# What squares of pair operators can't prove: one Si–C σ bond and one Si–H σ bond of silirane

Silirane (C₂H₆Si, SMILES C1C[SiH2]1, with its heavy atoms numbered from the left). Bond lengths in Å: C1–Si 1.88; Si–H9 1.45. We keep 4 electrons in 4 localized RHF/cc-pVDZ orbitals, and freeze the other 28. Filled in the mean field: 1 = σ(C1–Si), 2 = σ(Si–H9). Empty: 3 = σ*(Si–H9), 4 = σ*(C1–Si).

H = Σ h_pq E_pq + ½ Σ (pq|rs) (E_pq E_rs − δ_qr E_ps), where E_pq = a†_p↑ a_q↑ + a†_p↓ a_q↓. It is defined by these rounded integrals, in units of 5 millihartree, with h_pq = h_qp and (pq|rs) = (qp|rs) = (rs|pq). Any others are zero.
h11 = −315, h22 = −336, h33 = −201, h44 = −201, h12 = −13, h13 = −8, h14 = 5, h23 = 2, h24 = 10, h34 = 16
(11|11) = 110, (11|22) = 52, (11|33) = 57, (11|44) = 90, (22|22) = 119, (22|33) = 101, (22|44) = 58, (33|33) = 95, (33|44) = 61, (44|44) = 84
(12|12) = 1, (13|13) = 2, (14|14) = 21, (23|23) = 23, (24|24) = 4, (34|34) = 4
(11|12) = 2, (11|13) = −1, (11|14) = 14, (11|23) = 8, (11|24) = −6, (11|34) = −6, (22|13) = 6, (22|14) = −10, (22|23) = −16, (22|24) = 1, (22|34) = −2, (33|13) = 4, (33|14) = −9, (33|23) = −13, (33|34) = −1, (44|12) = 1, (44|13) = −1, (44|14) = 9, (44|23) = 8, (44|24) = −3, (44|34) = −3
(12|13) = 1, (12|14) = −2, (12|23) = 2, (12|24) = −2, (12|34) = −2, (13|14) = −3, (13|23) = −1, (13|24) = −1, (13|34) = −2, (14|23) = −2, (14|24) = −1, (14|34) = −1, (23|24) = −1, (24|34) = 3

Proved bounds are rounded outwards, and gaps and percentages come from the printed numbers. Means, estimates and other approximate numbers below are rounded one at a time, so a list of them can miss its exact total in the last digit, and one that shows as zero may just be small.

A lower bound L on the lowest energy E of 4 electrons is proved by writing H − L as a sum of squares |A|² = A†A, plus terms that vanish for 4 electrons. Suppose that each A is a linear combination of annihilators and products of two annihilators, or is the adjoint of one. These are the D and Q conditions on the two-electron density matrix. How high can L be? It can't exceed the mean of H under any linear rule for taking means that gives 1 the mean 1, those vanishing terms the mean 0, and each such square a nonnegative mean, even if no state has those means. The aim is to build such a rule by hand, with as low an energy as possible, and then to find a square of another type that rules it out.

## How pairs couple

The mean-field determinant Φ = |2200⟩ has the energy −2·315 − 2·336 + 110 + 119 + 4·52 − 2·1 = −867. Let P_pp = a_p↓ a_p↑ and P_pq = a_q↓ a_p↑ + a_p↓ a_q↑ remove singlet pairs, and let R_pq = (√2 a_q↑ a_p↑, a_q↓ a_p↑ + a_q↑ a_p↓, √2 a_q↓ a_p↓) remove a triplet pair. Write P12 for P_pq with p = 1 and q = 2, and so on. Each of these operators with p ≠ q is √2 times a normalized one.

H moves a normalized pair from the filled orbitals i, j to the empty orbitals a, b with the amplitude (ia|jb) + (ib|ja) for a singlet and (ia|jb) − (ib|ja) for a triplet, except that each doubly occupied orbital brings a factor 1/√2. Where that factor occurs once, we use 0.7, which keeps the numbers rational and just shrinks that excitation by 1%.

| singlet from | to 33 | to 34 | to 44 |
| --- | --- | --- | --- |
| 11 | 2 | −4.2 | 21 |
| 12 | −1.4 | −3 | −1.4 |
| 22 | 23 | −1.4 | 4 |

| triplet from | to 34 |
| --- | --- |
| 12 | 1 |

## A density matrix that no state has

In a real state, each excitation with the amplitude t has to be paid for with a probability t² of being excited. But pair operators can't tell whether several excitations share the same probability. Choose some filled orbitals and as many empty ones, and let Ω be Φ with all the electrons of the first moved into the second. Match the pairs in the first set one-to-one with those in the second, singlets with singlets and triplets with triplets, and let χ be the sum of those pair excitations of Φ, each with the sign that lowers the energy. Then take means with
ρ = (|Φ⟩⟨Φ| + t |χ⟩⟨Φ| + t |Φ⟩⟨χ| + t² |Ω⟩⟨Ω|)/(1 + t²).
With two or more orbitals in each set, this isn't a positive operator. But if A removes two electrons, with the vectors of coefficients x on the chosen filled pairs and y on the chosen empty ones, then |AΦ| ≥ |x|, |AΩ| ≥ |y| and |⟨Aχ|AΦ⟩| ≤ |x||y|. So the mean of |A|² is at least (|x| − t|y|)²/(1 + t²) ≥ 0. The same holds if A adds two, with x and y exchanged, and operators that add or remove one electron don't see χ at all. With v = −⟨χ|H|Φ⟩, which is the sum of the sizes of the matched amplitudes with each triplet counted three times, and Δ for the energy of Ω above Φ, the mean of H lies (2tv − t²Δ)/(1 + t²) below that in Φ. The best t makes this √(Δ²/4 + v²) − Δ/2. Of the choices that empty just one orbital, the table has only the main ones.

| emptied | filled | v for the best matching | Δ | lowering |
| --- | --- | --- | --- | --- |
| 1 | 4 | 21 | 220 | 1.99 |
| 2 | 3 | 23 | 264 | 1.99 |
| 12 | 34 | 21 + 3 + 23 + 3·1 = 50 | 478 | 5.17 |

The best choice has Ω = |0022⟩ and
χ = (−P44†P11 + 0.5 P34†P12 − P33†P22 − 0.5 R34†·R12) Φ.
The best t is the unrounded lowering divided by v, so take t = 0.1. The mean of H is then −867 − 5.22/1.01 ≤ −872.16, and no proof from these squares can give a higher L.

For comparison, diagonalizing gives E ≈ −871.31, and solving the semidefinite program shows that the best such proof gives L ≈ −874.27 (both computed, not proved). So the true correlation energy is about 4.31, these squares allow 7.27, and ρ accounts for 29% of the difference.

## Looking for a square that it makes negative

The flaw in ρ is that one rare event, Ω, supports many excitations at once. An operator that undoes one electron's excitation can see that, because it meets every pair excitation that this electron is part of. So try squares of A + Σ c B, where A is E_ia, or the spin vector S_ia = ½ a_i† σ a_a with σ the Pauli matrices, and each B is an excitation E_bj or S_bj. Here i and j are among the orbitals that Ω empties, and a and b among those that it fills. Leaving out the factor 1/(1 + t²), the mean of |E_ia|² is 2t², from Ω, that of |E_bj|² is 2, from Φ, and that of E_ia†E_bj is t m, where m = ⟨χ|E_ai E_bj|Φ⟩. Different B have no cross terms. The best coefficients are therefore c = −t m/2, and leave (2 − Σ m²/2) t². For spin vectors, with m = ⟨χ|S_ai·S_bj|Φ⟩, each 2 becomes 1.5.

| A | m | lowest mean, divided by t² |
| --- | --- | --- |
| E14 | −2 with E41, 4 with E32 | −8.00 |
| E23 | 4 with E41, −2 with E32 | −8.00 |

The lowest mean is exactly zero for the other choices of A, which are E13, E24, S13, S14, S23 and S24.

So ρ fails the G condition. Take the square |E14 + 0.1 E41 − 0.2 E32|². Its values in Φ, between Φ and χ, and in Ω are 0.1, −1 and 2, so its mean is
(0.1 − 2 t + 2 t²)/(1 + t²) ≈ −0.079.
A square can't have a negative mean in any state, so no state, pure or mixed, has the one- and two-electron density matrices of ρ.

## What such squares add to the proof

A square can raise L only if it is negative under every rule that reaches L, and it stays useful in a tight proof only if it is nearly zero in the true ground state. These can pull apart, so beside each of the most negative ones, up to five in all, try the same operators with the coefficients that make it smallest in the ground state. The last column is the rise in the best L when that one square is allowed too (computed, not proved).

| operator to square | mean with ρ | mean in the ground state | rise in L |
| --- | --- | --- | --- |
| E14 + 0.1 E41 − 0.2 E32 | −0.079 | 0.074 | 0.00 |
| E14 + 0.1 E41 − 0.01 E32 | −0.008 | 0.001 | 0.87 |
| E23 − 0.2 E41 + 0.1 E32 | −0.079 | 0.073 | 0.00 |
| E23 − 0.01 E41 + 0.09 E32 | −0.008 | 0.000 | 1.14 |

## Result

It is proved that squares of pair operators alone can't give a bound above −872.16 for this Hamiltonian, which is about 4.3 millihartree below the computed E. With all the squares in the last table they would give about −872.59, and with every square of a one-electron operator (the full G condition) about −871.40.

# The same method for one Si–C σ bond and one Si–H σ bond of silirane with its Si–H9 bond stretched to 2.00 Å

Silirane (C₂H₆Si, SMILES C1C[SiH2]1, with its heavy atoms numbered from the left), with its Si–H9 bond stretched from 1.45 to 2.00 Å. Bond lengths in Å: C1–Si 1.88. We keep 4 electrons in 4 localized RHF/cc-pVDZ orbitals, and freeze the other 28. Filled in the mean field: 1 = σ(C1–Si), 2 = σ(Si–H9). Empty: 3 = σ*(Si–H9), 4 = σ*(C1–Si).

H = Σ h_pq E_pq + ½ Σ (pq|rs) (E_pq E_rs − δ_qr E_ps), where E_pq = a†_p↑ a_q↑ + a†_p↓ a_q↓. It is defined by these rounded integrals, in units of 5 millihartree, with h_pq = h_qp and (pq|rs) = (qp|rs) = (rs|pq). Any others are zero.
h11 = −307, h22 = −279, h33 = −213, h44 = −190, h12 = −10, h13 = −5, h14 = 2, h23 = −8, h24 = 9, h34 = 14
(11|11) = 110, (11|22) = 47, (11|33) = 53, (11|44) = 91, (22|22) = 97, (22|33) = 88, (22|44) = 51, (33|33) = 87, (33|44) = 56, (44|44) = 84
(12|12) = 1, (13|13) = 2, (14|14) = 21, (23|23) = 24, (24|24) = 3, (34|34) = 4
(11|12) = 1, (11|13) = −3, (11|14) = 13, (11|23) = 10, (11|24) = −6, (11|34) = −6, (22|12) = 1, (22|13) = 5, (22|14) = −8, (22|23) = −12, (22|24) = 1, (22|34) = −1, (33|12) = 1, (33|13) = 4, (33|14) = −8, (33|23) = −9, (44|12) = 1, (44|13) = −2, (44|14) = 9, (44|23) = 11, (44|24) = −3, (44|34) = −3
(12|13) = 1, (12|14) = −2, (12|23) = 2, (12|24) = −1, (12|34) = −1, (13|14) = −4, (13|23) = −1, (13|24) = −1, (13|34) = −2, (14|23) = −3, (14|24) = −1, (14|34) = −2, (23|24) = −1, (24|34) = 3

A lower bound L on the lowest energy E of 4 electrons is proved by writing H − L as a sum of squares |A|² = A†A, plus terms that vanish for 4 electrons. Suppose that each A is a linear combination of annihilators and products of two annihilators, or is the adjoint of one.

## How pairs couple

The mean-field determinant Φ = |2200⟩ has the energy −2·307 − 2·279 + 110 + 97 + 4·47 − 2·1 = −779.

| singlet from | to 33 | to 34 | to 44 |
| --- | --- | --- | --- |
| 11 | 2 | −5.6 | 21 |
| 12 | −1.4 | −4 | −1.4 |
| 22 | 24 | −1.4 | 3 |

| triplet from | to 34 |
| --- | --- |
| 12 | 2 |

## A density matrix that no state has

Of the choices that empty just one orbital, the table has only the main ones.

| emptied | filled | v for the best matching | Δ | lowering |
| --- | --- | --- | --- | --- |
| 1 | 4 | 21 | 220 | 1.99 |
| 2 | 3 | 24 | 144 | 3.89 |
| 12 | 34 | 21 + 4 + 24 + 3·2 = 55 | 360 | 8.22 |

The best choice has Ω = |0022⟩ and
χ = (−P44†P11 + 0.5 P34†P12 − P33†P22 − 0.5 R34†·R12) Φ.
The best t is the unrounded lowering divided by v, so take t = 0.15. The mean of H is then −779 − 8.4/1.0225 ≤ −787.21, and no proof from these squares can give a higher L.

For comparison, diagonalizing gives E ≈ −785.34, and solving the semidefinite program shows that the best such proof gives L ≈ −788.60 (both computed, not proved). So the true correlation energy is about 6.34, these squares allow 9.60, and ρ accounts for 57% of the difference.

## Looking for a square that it makes negative

| A | m | lowest mean, divided by t² |
| --- | --- | --- |
| E14 | −2 with E41, 4 with E32 | −8.00 |
| E23 | 4 with E41, −2 with E32 | −8.00 |

The lowest mean is exactly zero for the other choices of A, which are E13, E24, S13, S14, S23 and S24.

So ρ fails the G condition. Take the square |E14 + 0.15 E41 − 0.3 E32|². Its values in Φ, between Φ and χ, and in Ω are 0.225, −1.5 and 2, so its mean is
(0.225 − 3 t + 2 t²)/(1 + t²) ≈ −0.18.
A square can't have a negative mean in any state, so no state, pure or mixed, has the one- and two-electron density matrices of ρ.

## What such squares add to the proof

The last column is the rise in the best L when that one square is allowed too (computed, not proved).

| operator to square | mean with ρ | mean in the ground state | rise in L |
| --- | --- | --- | --- |
| E14 + 0.15 E41 − 0.3 E32 | −0.176 | 0.165 | 0.04 |
| E14 + 0.1 E41 − 0.02 E32 | −0.018 | 0.001 | 0.91 |
| E23 − 0.3 E41 + 0.15 E32 | −0.176 | 0.162 | 0.04 |
| E23 − 0.01 E41 + 0.16 E32 | −0.011 | 0.001 | 0.96 |

## Result

It is proved that squares of pair operators alone can't give a bound above −787.21 for this Hamiltonian, which is about 9.4 millihartree below the computed E. With all the squares in the last table they would give about −786.88, and with every square of a one-electron operator (the full G condition) about −785.44.